CO₃²⁹⁺ as an irregular cluster: a two-sided bound from Temple's inequality, with the next level bounded by Sturmians

An electron moves around these fixed nuclei, with positions (x, y, z) in bohr:
  1: charge 6 at (−0.05, 0.08, 0.02)
  2: charge 8 at (0.05, −0.04, 0.05)
  3: charge 8 at (−0.13, −0.03, −0.02)
  4: charge 8 at (0.09, 0.02, −0.04)
E is the ground-state energy. In atomic units, without the constant repulsion between the nuclei, H = −∇²/2 + V, where V is the sum over the nuclei of −(charge)/(distance from the nucleus). Write Δ for ∇².
A variational calculation with many Gaussians gives E ≈ −181.97 (computed). It guides the search, but the proof does not rely on it. The task is to bound E from both sides, without a basis set. Proved bounds are rounded outwards at each step, and the window comes from the printed bounds.

Let E₁ be the next level. On these states (H − E)(H − E₁) ≥ 0, as no level lies between. For a trial state with mean ⟨H⟩ < E₁ and variance σ² = ⟨H²⟩ − ⟨H⟩², that gives
  ⟨H⟩ − σ²/(E₁ − ⟨H⟩) ≤ E ≤ ⟨H⟩ (Temple's inequality).
E₁ may be replaced by a proved lower bound that is still above ⟨H⟩, but not by a variational estimate, which is too high. So first bound E₁ from below.

Let T = (k² − ∇²)/2. By the Birman–Schwinger principle, H has as many levels below −k²/2 as −kT⁻¹V has eigenvalues above k. For one nucleus of charge Z, that operator's eigenvalues are Z/n, and its eigenfunctions are the Sturmians of shell n, which are hydrogen-like orbitals that all have the exponent k. Keep the shells n ≤ N on each nucleus, and raise its other eigenvalues to Z/(N + 1). In the inner product ⟨f|T|g⟩, that gives
  −kT⁻¹V ≤ C + F,
where the number C is the sum of Z/(N + 1) over the nuclei, and F is the sum of Z(1/n − 1/(N + 1)) times the projection on each shell that is kept. F has finite rank, so its eigenvalues are those of a small matrix of the Sturmians' overlaps. These are polynomials times exponentials, such as (1 + kR) exp(−kR) for two 1s Sturmians a distance R apart. If C plus F's second largest eigenvalue on these states is at most k, then E₁ ≥ −k²/2. Here are the smallest such k, rounded up, as shells are added:
  N | size of the matrix | C | k | F's two largest eigenvalues | −k²/2, rounded down
  1 | 4 | 15.000 | 19 | 6.063, 3.984 | −181
  2 | 20 | 10.000 | 16.1 | 10.729, 6.040 | −130
  3 | 56 | 7.500 | 15.6 | 13.313, 8.014 | −122
At k = 15.6, the condition was verified in interval arithmetic, which proves E₁ ≥ −122.

Terms that are alike share a coefficient, and are written as sums:
  Σ is over all the nuclei
  Σ_A is over nucleus 1
  Σ_B is over nucleus 2
  Σ_D is over nucleus 4
  Σ_K is over the pair (2, 4), 0.12 apart
  Σ_L is over the pair (1, 2), 0.16 apart
  Σ_M is over the pair (1, 3), 0.14 apart
  Σ_N is over the pair (1, 4), 0.16 apart
  Σ_O is over the pair (2, 3), 0.19 apart
  Σ_T is over the triple (1, 2, 4)
  Σ_U is over the triple (1, 2, 3)
Inside a sum, a, b and d are the electron's distances from the first, second and third nucleus. So |∇a| = 1 and Δa = 2/a, and c = ∇a·∇b is the cosine of the angle between the directions to the two nuclei. Also r² = x² + y² + z².

Now take ψ = P, with P a combination of Slater-like functions, so that Hψ = VP − ΔP/2. The variance is the mean square of Hψ/ψ − ⟨H⟩, the deviation of the local energy. The tables of regions show where that is large, but do not steer the search. Each round scans a fixed list of functions, with exponents and constants sized from the variational calculation, skipping any that are nearly combinations of those in use. Of the candidates that do not raise ⟨H⟩ too far, it keeps the one that gives the least σ². The others shown are sampled afterwards, favouring a low σ² or ⟨H⟩ but leaving out near-ties with the one kept. These rounds are only computed, and the last state is then treated rigorously.

Using the computed E, draw an exponent at random near 0.9√(−2E), and round it. Start with equal orbitals on all the nuclei, P = Σ(exp(−16a)).
Then ⟨H⟩ ≈ −176 and σ² ≈ 5200. Temple's correction is about 5200/54 ≈ 96.

Round 1. The variance comes from these regions:
  region | probability | share of σ² | mean deviation there
  within 0.05 of nucleus 1 | 5% | 33% | 100
  within 0.05 of nucleus 2 | 5% | 13% | 35
  within 0.05 of nucleus 3 | 4% | 22% | 100
  within 0.05 of nucleus 4 | 5% | 15% | 50
  in between | 78% | 17% | −18
  over 0.2 from every nucleus | 3% | under 0.5% | 8
Some of the candidates have these Laplacians:
  f = Σ_D(a exp(−16a)), Δf = Σ_D((2/a − 64 + 256a) exp(−16a)).
  f = Σ_O((a − b) exp(−16a)), Δf = Σ_O((2/a − 2/b − 64 + 32b/a + 256a − 256b + 32c) exp(−16a)).
  f = exp(−16√(0.01 + r²)), Δf = (256r²/(0.01 + r²) + 16r²/((0.01 + r²)√(0.01 + r²)) − 48/√(0.01 + r²)) exp(−16√(0.01 + r²)).
  f = Σ_K((b − a) exp(−16b)), Δf = Σ_K((−2/a + 2/b − 64 + 32a/b − 256a + 256b + 32c) exp(−16b)).
With the coefficients that minimize σ² for each of the 90 candidates, the results include:
  function | its coefficient | ⟨H⟩ | σ²
  Σ_D(a exp(−16a)) | 11 | −175.65 | 2560
  Σ_O((a − b) exp(−16a)) | 1.5 | −175.24 | 4830
  Σ_T((a + b + d) exp(−5.4a − 5.4b − 5.4d)) | 15 | −175.85 | 1070
  exp(−16√(0.01 + r²)) | 6.4 | −180.84 | 420
  Σ_K((b − a) exp(−16b)) | 2.9 | −176.06 | 4450
Keep exp(−16√(0.01 + r²)). Rounded, P = Σ(exp(−16a)) + 6 exp(−16√(0.01 + r²)).
Then ⟨H⟩ ≈ −180.9 and σ² ≈ 420. Temple's correction is about 420/59 ≈ 7.1.

Round 2. The variance comes from these regions:
  region | probability | share of σ² | mean deviation there
  within 0.05 of nucleus 1 | 4% | 26% | 22
  within 0.05 of nucleus 2 | 5% | 13% | −30
  within 0.05 of nucleus 3 | 3% | 14% | 9
  within 0.05 of nucleus 4 | 4% | 10% | −26
  in between | 81% | 35% | 1
  over 0.2 from every nucleus | 3% | 2% | 16
Some of the candidates have these Laplacians:
  f = Σ_N((a + b) exp(−8a − 8b)), Δf = Σ_N((2/a + 2/b − 64 − 16a/b − 16b/a + 128a + 128b − 32c + 128ac + 128bc) exp(−8a − 8b)).
  f = Σ_N(exp(−20a − 20b)), Δf = Σ_N((−40/a − 40/b + 800 + 800c) exp(−20a − 20b)).
  f = Σ_K(exp(−16a)/(0.1 + b)), Δf = Σ_K((−32/(a(0.1 + b)) + 256/(0.1 + b) − 2/(b(0.1 + b)²) + 32c/(0.1 + b)² + 2/(0.1 + b)³) exp(−16a)).
  f = Σ_M((a − b)² exp(−8a − 8b)), Δf = Σ_M((4(a − b)/a − 16(a − b)²/a − 4(a − b)/b − 16(a − b)²/b + 4(1 − c) + 128(1 + c)(a − b)²) exp(−8a − 8b)).
With the coefficients that minimize σ² for each of the 89 candidates, the results include:
  function | its coefficient | ⟨H⟩ | σ²
  Σ_T(exp(−5.4a − 5.4b − 5.4d)) | 4.5 | −181.22 | 291
  Σ_N((a + b) exp(−8a − 8b)) | 1.5 | −180.72 | 414
  Σ_N(exp(−20a − 20b)) | −1.3 | −180.83 | 411
  Σ_K(exp(−16a)/(0.1 + b)) | 0.13 | −181.32 | 282
  Σ_M((a − b)² exp(−8a − 8b)) | −39 | −181.21 | 228
Keep Σ_M((a − b)² exp(−8a − 8b)). Rounded, P = Σ(exp(−16a)) + 5 exp(−16√(0.01 + r²)) − 39 Σ_M((a − b)² exp(−8a − 8b)).
Then ⟨H⟩ ≈ −181.2 and σ² ≈ 230. Temple's correction is about 230/59 ≈ 3.9.

Round 3. The variance comes from these regions:
  region | probability | share of σ² | mean deviation there
  within 0.05 of nucleus 1 | 4% | 3% | within ±0.5
  within 0.05 of nucleus 2 | 5% | 15% | −22
  within 0.05 of nucleus 3 | 2% | 5% | −17
  within 0.05 of nucleus 4 | 4% | 17% | −16
  in between | 82% | 56% | 2
  over 0.2 from every nucleus | 3% | 4% | 16
Some of the candidates have these Laplacians:
  f = Σ_M(ab exp(−15a − 15b)), Δf = Σ_M((2a/b + 2b/a − 30a(2 + c) − 30b(2 + c) + 2c + 450ab(1 + c)) exp(−15a − 15b)).
  f = Σ_N(a² exp(−16b)), Δf = Σ_N((6 − 32a²/b + 256a² − 64ac) exp(−16b)).
  f = Σ_K((a − b)² exp(−8a − 8b)), Δf = Σ_K((4(a − b)/a − 16(a − b)²/a − 4(a − b)/b − 16(a − b)²/b + 4(1 − c) + 128(1 + c)(a − b)²) exp(−8a − 8b)).
With the coefficients that minimize σ² for each of the 88 candidates, the results include:
  function | its coefficient | ⟨H⟩ | σ²
  Σ_T(exp(−5.4a − 5.4b − 5.4d)) | 3.2 | −181.53 | 118
  Σ_M(ab exp(−15a − 15b)) | 47 | −181.13 | 225
  Σ_N(a² exp(−16b)) | −4.8 | −181.16 | 204
  Σ_N((a + b) exp(−8a − 8b)) | no gain (meaning under about 1%)
  Σ_K((a − b)² exp(−8a − 8b)) | −26 | −181.20 | 169
  Σ_K(exp(−16a)/(0.1 + b)) | 0.057 | −181.42 | 197
Keep Σ_T(exp(−5.4a − 5.4b − 5.4d)). Rounded, P = Σ(exp(−16a)) + 3 exp(−16√(0.01 + r²)) − 40 Σ_M((a − b)² exp(−8a − 8b)) + 3 Σ_T(exp(−5.4a − 5.4b − 5.4d)).
Then ⟨H⟩ ≈ −181.5 and σ² ≈ 120. Temple's correction is about 120/60 ≈ 2.0.

Round 4. The variance comes from these regions:
  region | probability | share of σ² | mean deviation there
  within 0.05 of nucleus 1 | 4% | 16% | 12
  within 0.05 of nucleus 2 | 5% | 9% | −11
  within 0.05 of nucleus 3 | 2% | 14% | −27
  within 0.05 of nucleus 4 | 5% | 11% | −4
  in between | 81% | 44% | within ±0.5
  over 0.2 from every nucleus | 3% | 6% | 15
Some of the candidates have these Laplacians:
  f = Σ_O(exp(−8a − 16b)), Δf = Σ_O((−16/a − 32/b + 320 + 256c) exp(−8a − 16b)).
  f = Σ_A(exp(−16a)), Δf = Σ_A((256 − 32/a) exp(−16a)).
  f = Σ_B(a exp(−16a)), Δf = Σ_B((2/a − 64 + 256a) exp(−16a)).
  f = Σ_O(exp(−16b)/(0.1 + a)), Δf = Σ_O((−32/(b(0.1 + a)) + 256/(0.1 + a) − 2/(a(0.1 + a)²) + 32c/(0.1 + a)² + 2/(0.1 + a)³) exp(−16b)).
With the coefficients that minimize σ² for each of the 87 candidates, the results include:
  function | its coefficient | ⟨H⟩ | σ²
  Σ_O(exp(−8a − 16b)) | 1.6 | −181.69 | 69.2
  Σ_A(exp(−16a)) | −0.22 | −181.62 | 94.9
  Σ_B(a exp(−16a)) | no gain
  Σ_O(exp(−16b)/(0.1 + a)) | 0.11 | −181.67 | 73.0
Keep Σ_O(exp(−8a − 16b)). Rounded, P = Σ(exp(−16a)) + 2 exp(−16√(0.01 + r²)) − 60 Σ_M((a − b)² exp(−8a − 8b)) + 4.6 Σ_T(exp(−5.4a − 5.4b − 5.4d)) + 1.6 Σ_O(exp(−8a − 16b)).
Then ⟨H⟩ ≈ −181.7 and σ² ≈ 71. Temple's correction is about 71/60 ≈ 1.2.

Round 5. The variance comes from these regions:
  region | probability | share of σ² | mean deviation there
  within 0.05 of nucleus 1 | 4% | 3% | within ±0.5
  within 0.05 of nucleus 2 | 6% | 8% | −7
  within 0.05 of nucleus 3 | 2% | 6% | −8
  within 0.05 of nucleus 4 | 5% | 11% | −1
  in between | 81% | 64% | within ±0.5
  over 0.2 from every nucleus | 2% | 8% | 13
Some of the candidates have these Laplacians:
  f = exp(−30√(0.01 + r²)), Δf = (900r²/(0.01 + r²) + 30r²/((0.01 + r²)√(0.01 + r²)) − 90/√(0.01 + r²)) exp(−30√(0.01 + r²)).
  f = Σ_N((b² − a²) exp(−40b)), Δf = Σ_N((80a²/b − 240b − 1600a² + 160ac + 1600b²) exp(−40b)).
  f = Σ_A(exp(−30a)), Δf = Σ_A((900 − 60/a) exp(−30a)).
With the coefficients that minimize σ² for each of the 86 candidates, the results include:
  function | its coefficient | ⟨H⟩ | σ²
  exp(−30√(0.01 + r²)) | −3.3 | −181.67 | 58.3
  Σ_K((a − b)² exp(−8a − 8b)) | −15 | −181.70 | 60.5
  Σ_N((b² − a²) exp(−40b)) | 2.1 | −181.70 | 63.0
  Σ_U(exp(−5.4a − 5.4b − 5.4d)) | no gain
  Σ_A(exp(−30a)) | no gain
Keep exp(−30√(0.01 + r²)). Rounded, P = Σ(exp(−16a)) + 3 exp(−16√(0.01 + r²)) − 55 Σ_M((a − b)² exp(−8a − 8b)) + 4.7 Σ_T(exp(−5.4a − 5.4b − 5.4d)) + 1.7 Σ_O(exp(−8a − 16b)) − 3 exp(−30√(0.01 + r²)).
Then ⟨H⟩ ≈ −181.67 and σ² ≈ 59. Temple's correction is about 59/60 ≈ 0.98.

Round 6. The variance comes from these regions:
  region | probability | share of σ² | mean deviation there
  within 0.05 of nucleus 1 | 4% | 2% | within ±0.5
  within 0.05 of nucleus 2 | 5% | 14% | −11
  within 0.05 of nucleus 3 | 2% | 7% | −7
  within 0.05 of nucleus 4 | 5% | 8% | −5
  in between | 81% | 58% | 1
  over 0.2 from every nucleus | 3% | 11% | 14
Some of the candidates have these Laplacians:
  f = Σ_L(exp(−15a − 15b)), Δf = Σ_L((−30/a − 30/b + 450 + 450c) exp(−15a − 15b)).
  f = Σ_O(a² exp(−16b)), Δf = Σ_O((6 − 32a²/b + 256a² − 64ac) exp(−16b)).
  f = Σ_K(ab exp(−8a − 8b)), Δf = Σ_K((2a/b + 2b/a − 16a(2 + c) − 16b(2 + c) + 2c + 128ab(1 + c)) exp(−8a − 8b)).
  f = y² exp(−16√(0.03 + r²))/(0.03 + r²), Δf = (2/(0.03 + r²) − 112y²/((0.03 + r²)√(0.03 + r²)) − 14y²/(0.03 + r²)² + 256r²y²/(0.03 + r²)² + 80r²y²/((0.03 + r²)²√(0.03 + r²)) + 8r²y²/(0.03 + r²)³) exp(−16√(0.03 + r²)).
  f = Σ_K((a + b)² exp(−8a − 8b)), Δf = Σ_K((4(a + b)/a − 16(a + b)²/a + 4(a + b)/b − 16(a + b)²/b + 4(1 + c) − 64(1 + c)(a + b) + 128(1 + c)(a + b)²) exp(−8a − 8b)).
With the coefficients that minimize σ² for each of the 85 candidates, the results include:
  function | its coefficient | ⟨H⟩ | σ²
  Σ_U(exp(−5.4a − 5.4b − 5.4d)) | no gain
  Σ_L(exp(−15a − 15b)) | no gain
  Σ_O(a² exp(−16b)) | no gain
  Σ_K(ab exp(−8a − 8b)) | −25 | −181.79 | 42.1
  Σ_N((a + b) exp(−8a − 8b)) | −3.9 | −181.84 | 44.8
  y² exp(−16√(0.03 + r²))/(0.03 + r²) | −2.4 | −181.68 | 55.8
  Σ_K((a + b)² exp(−8a − 8b)) | −6.9 | −181.80 | 37.3
Keep Σ_K((a + b)² exp(−8a − 8b)). Rounded, P = Σ(exp(−16a)) + 4.4 exp(−16√(0.01 + r²)) − 50 Σ_M((a − b)² exp(−8a − 8b)) + 4.2 Σ_T(exp(−5.4a − 5.4b − 5.4d)) + 1.6 Σ_O(exp(−8a − 16b)) − 6 exp(−30√(0.01 + r²)) − 7 Σ_K((a + b)² exp(−8a − 8b)).
Then ⟨H⟩ ≈ −181.80 and σ² ≈ 38. Temple's correction is about 38/60 ≈ 0.63.

Round 7. The variance comes from these regions:
  region | probability | share of σ² | mean deviation there
  within 0.05 of nucleus 1 | 4% | 3% | 2
  within 0.05 of nucleus 2 | 6% | 15% | −9
  within 0.05 of nucleus 3 | 2% | 13% | −3
  within 0.05 of nucleus 4 | 5% | 11% | −2
  in between | 81% | 53% | 0.8
  over 0.2 from every nucleus | 2% | 5% | −1
Some of the candidates have these Laplacians:
  f = Σ_K(exp(−12.8a − 3.2b)), Δf = Σ_K((−25.6/a − 6.4/b + 10.24(17 + 8c)) exp(−12.8a − 3.2b)).
  f = Σ_D(exp(−40a)), Δf = Σ_D((1600 − 80/a) exp(−40a)).
  f = x exp(−30√(0.01 + r²)), Δf = (900r²x/(0.01 + r²) + 30r²x/((0.01 + r²)√(0.01 + r²)) − 150x/√(0.01 + r²)) exp(−30√(0.01 + r²)).
With the coefficients that minimize σ² for each of the 84 candidates, the results include:
  function | its coefficient | ⟨H⟩ | σ²
  Σ_K(exp(−16a)/(0.1 + b)) | 0.038 | −181.85 | 30.4
  Σ_K(exp(−12.8a − 3.2b)) | 0.31 | −181.86 | 29.0
  Σ_D(exp(−40a)) | −0.045 | −181.81 | 33.7
  x exp(−30√(0.01 + r²)) | 19 | −181.83 | 34.6
Keep Σ_K(exp(−12.8a − 3.2b)). Rounded, P = Σ(exp(−16a)) + 5 exp(−16√(0.01 + r²)) − 49 Σ_M((a − b)² exp(−8a − 8b)) + 4 Σ_T(exp(−5.4a − 5.4b − 5.4d)) + 1.6 Σ_O(exp(−8a − 16b)) − 7 exp(−30√(0.01 + r²)) − 7 Σ_K((a + b)² exp(−8a − 8b)) + 0.3 Σ_K(exp(−12.8a − 3.2b)).
Then ⟨H⟩ ≈ −181.86 and σ² ≈ 29. Temple's correction is about 29/60 ≈ 0.48.
One more round still finds a gain, but only seven rounds were planned, so stop here.

For the last state kept, integration with interval arithmetic on boxes, with separate bounds at the nuclei and far away, gives −181.901 ≤ ⟨H⟩ ≤ −181.825 and σ² ≤ 29.9. Temple's correction is at most 29.9/59.8 ≤ 0.500, which proves −182.401 ≤ E ≤ −181.825, a window of 0.58.